A donor in a prolate valley and a magnetic field

The masses along x, y and z are 1, 1 and 20. In effective atomic units H = ½(p_x + A_x)² + ½(p_y + A_y)² + 0.025p_z² − 1/r, with A = ½(−y, x, 0) for a field B = 1. Enclose E, the second level with L_z = m = −2 and odd parity under z → −z, in the 3D continuum.

Bounds are rounded outwards (lower ones down, upper ones up), and each ε up to which W ≥ 0 is proved is rounded down. Gaps and percentages come from the printed numbers.

Without the attraction the spectrum starts at E₀ = 0.5, the lowest Landau level.

Lowering every inverse mass to 0.05 and dropping the harmonic term leaves a Coulomb level with n = 5, so E ≥ −1/(2·0.05·5²) − 1 ≥ −1.4000.

To prove E ≥ ε, show that H − ε has at most one negative eigenvalue. For a share t of the kinetic energy, write H − ε = [t(p² + λ²)/2 − 1/r] + W. The bracket is diagonal in the Sturmians, which are Coulomb functions with the common exponent λ and ⟨1/r⟩ = 1. Its entries are tλn − 1, with n = radial nodes + ℓ + 1, so only the first few are negative. W is a sum of squares ‖Xψ‖². Projecting each Xψ on a few Sturmians can only lower it, and leaves a finite matrix (Bazley–Fox).

Take t = 0.05, λ = 3.4 and ε = 0.1359, so that W = 0.475|p_x − ip_y − ½i(x − iy)|² + 0.00625(x² + y²) + 0.0001 in this sector, where |X|² means X†X. Drop the last term, which is positive. Let c₁ to c₈ be ψ's coefficients on (nℓ) = 4f, 5f, 6f, 6h, 7f, 7h, 8f, 8h. The bracket is nonnegative on all others, and on these it gives
  −0.32c₁² − 0.15c₂² + 0.02c₃² + 0.02c₄² + 0.19c₅² + 0.19c₆² + 0.36c₇² + 0.36c₈².
Projected on n ≤ 6, the term in |p_x − ip_y − ½i(x − iy)|² adds
  2.733(c₁ + 0.6023c₂ − 0.1736c₃ + 0.5448c₄ − 0.1797c₅ + 0.1894c₆ + 0.01688c₇ − 0.01835c₈)²
  + 1.771(c₂ + 0.5718c₃ − 0.1747c₄ − 0.6618c₅ + 0.7267c₆ + 0.05452c₇ − 0.05927c₈)².
The term in x² + y² adds
  0.009541(c₁ − (3√2/4)c₂ + (1/2)c₃ − (√5/5)c₄ − (√30/60)c₅ + (√15/30)c₆)²
  + 0.01312(c₂ − √2 c₃ + (4√10/55)c₄ + (√15/5)c₅ − (√30/11)c₆ − 0.1557c₇ + 0.1693c₈)²
  + 0.006815(c₃ − 1.351c₅ + (2√330/75)c₇)²
  + 0.007806(c₄ − (41√3/90)c₆ + (√78/45)c₈)²
  + 0.002099(c₅ − (2√11/11)c₇)²
  + 0.005375(c₆ − (√26/13)c₈)².
The sum has the diagonal 2.42, 2.64, 0.717, 0.896, 1.08, 1.24, 0.369, 0.369. Eliminating c₈ down to c₁ gives the pivots 0.369, 0.369, 1.20, 0.346, 0.892, 0.084, 0.084, −0.244. With only one negative pivot, E ≥ 0.1359.

Now every square is projected on n ≤ N + 1 and ℓ ≤ max ℓ + 1. The upper bound is Rayleigh–Ritz's on n ≤ N, with its own λ, and both are checked in interval arithmetic.
N | max ℓ | functions | λ | t | lower | upper | gap/binding | seconds, given λ
5 | 4 | 2 | 3.5 | 0.047 | 0.140 | 1.09 | 3.4 | 0.09
6 | 5 | 4 | 3 | 0.049 | 0.204 | 0.289 | 0.31 | 0.09
8 | 7 | 9 | 3 | 0.046 | 0.2212 | 0.240 | 0.068 | 0.1
10 | 9 | 16 | 3 | 0.046 | 0.22300 | 0.2260 | 0.011 | 0.1
13 | 12 | 30 | 4 | 0.029 | 0.223351 | 0.22371 | 0.0013 | 0.1
17 | 16 | 56 | 4 | 0.029 | 0.2233859 | 0.2233954 | 3.4e-5 | 0.1
23 | 20 | 108 | 4 | 0.029 | 0.22338668 | 0.22338694 | 9.4e-7 | 0.2
The binding energy obeys 0.27661306 ≤ E₀ − E ≤ 0.27661332, and relative gaps use its lower end. The earlier lower bounds fall short of the best upper one by 587% (heaviest mass) and 32% (the worked projection).

At N = 17 and ε = 0.2233859, W = 0.4855|p_x − ip_y − ½i(x − iy)|² + 0.003625(x² + y²) + 0.0105p_z² + 0.0011141. Without the term in |p_x − ip_y − ½i(x − iy)|², the bound is −0.12; without x² + y², the bound is 0.202; without p_z², the bound is 0.187.

Keeping only the lowest angular momenta, at N = 17 and the same λ, with t searched afresh:
max ℓ | its weight in ψ at N = 23 (uncertified) | lower | upper
3 | 0.4422 | 0.136 | 0.85
5 | 0.4667 | 0.199 | 0.240
7 | 0.0786 | 0.2212 | 0.2288
9 | 0.0109 | 0.22313 | 0.2248
11 | 0.0014 | 0.223352 | 0.22366

At N = 17 and λ = 4, a small t leaves more Sturmians with tλn < 1, and a large t makes W ≥ 0 fail sooner:
t | 1/(tλ) | W ≥ 0 is proved up to ε = | lower
0.003 | 83.3 | 0.4715 | none found
0.007 | 35.7 | 0.4335 | none found
0.02 | 12.5 | 0.3100 | 0.2233857
0.029 | 8.62 | 0.2245 | 0.2233859
0.039 | 6.41 | 0.1295 | 0.1294

The best Ritz function's moments (uncertified) are ⟨1/r⟩ ≈ 0.351, ⟨x² + y²⟩ ≈ 5.60, ⟨z²⟩ ≈ 4.33, ⟨p_x² + p_y²⟩ ≈ 1.61 and ⟨p_z²⟩ ≈ 2.78.

Other levels, bounded the same way:
sector | level | lower | upper | level − E ≥ | ≤
m = 0, even in z | 1 | −0.96433 | −0.96430 | −1.18772 | −1.18768
m = 0, odd in z | 1 | −0.34818 | −0.34812 | −0.57157 | −0.57150
m = −1, even in z | 1 | −0.11665 | −0.11664 | −0.34004 | −0.34002
m = −2, odd in z | 1 | 0.12373 | 0.12374 | −0.09966 | −0.09964

Varying B:
B | E₀ | binding at least | at most
0.3 | 0.15 | 0.17675 | 0.17676
0.7 | 0.35 | 0.24264 | 0.24265
1 | 0.5 | 0.27661 | 0.27662
1.4 | 0.7 | 0.31240 | 0.31241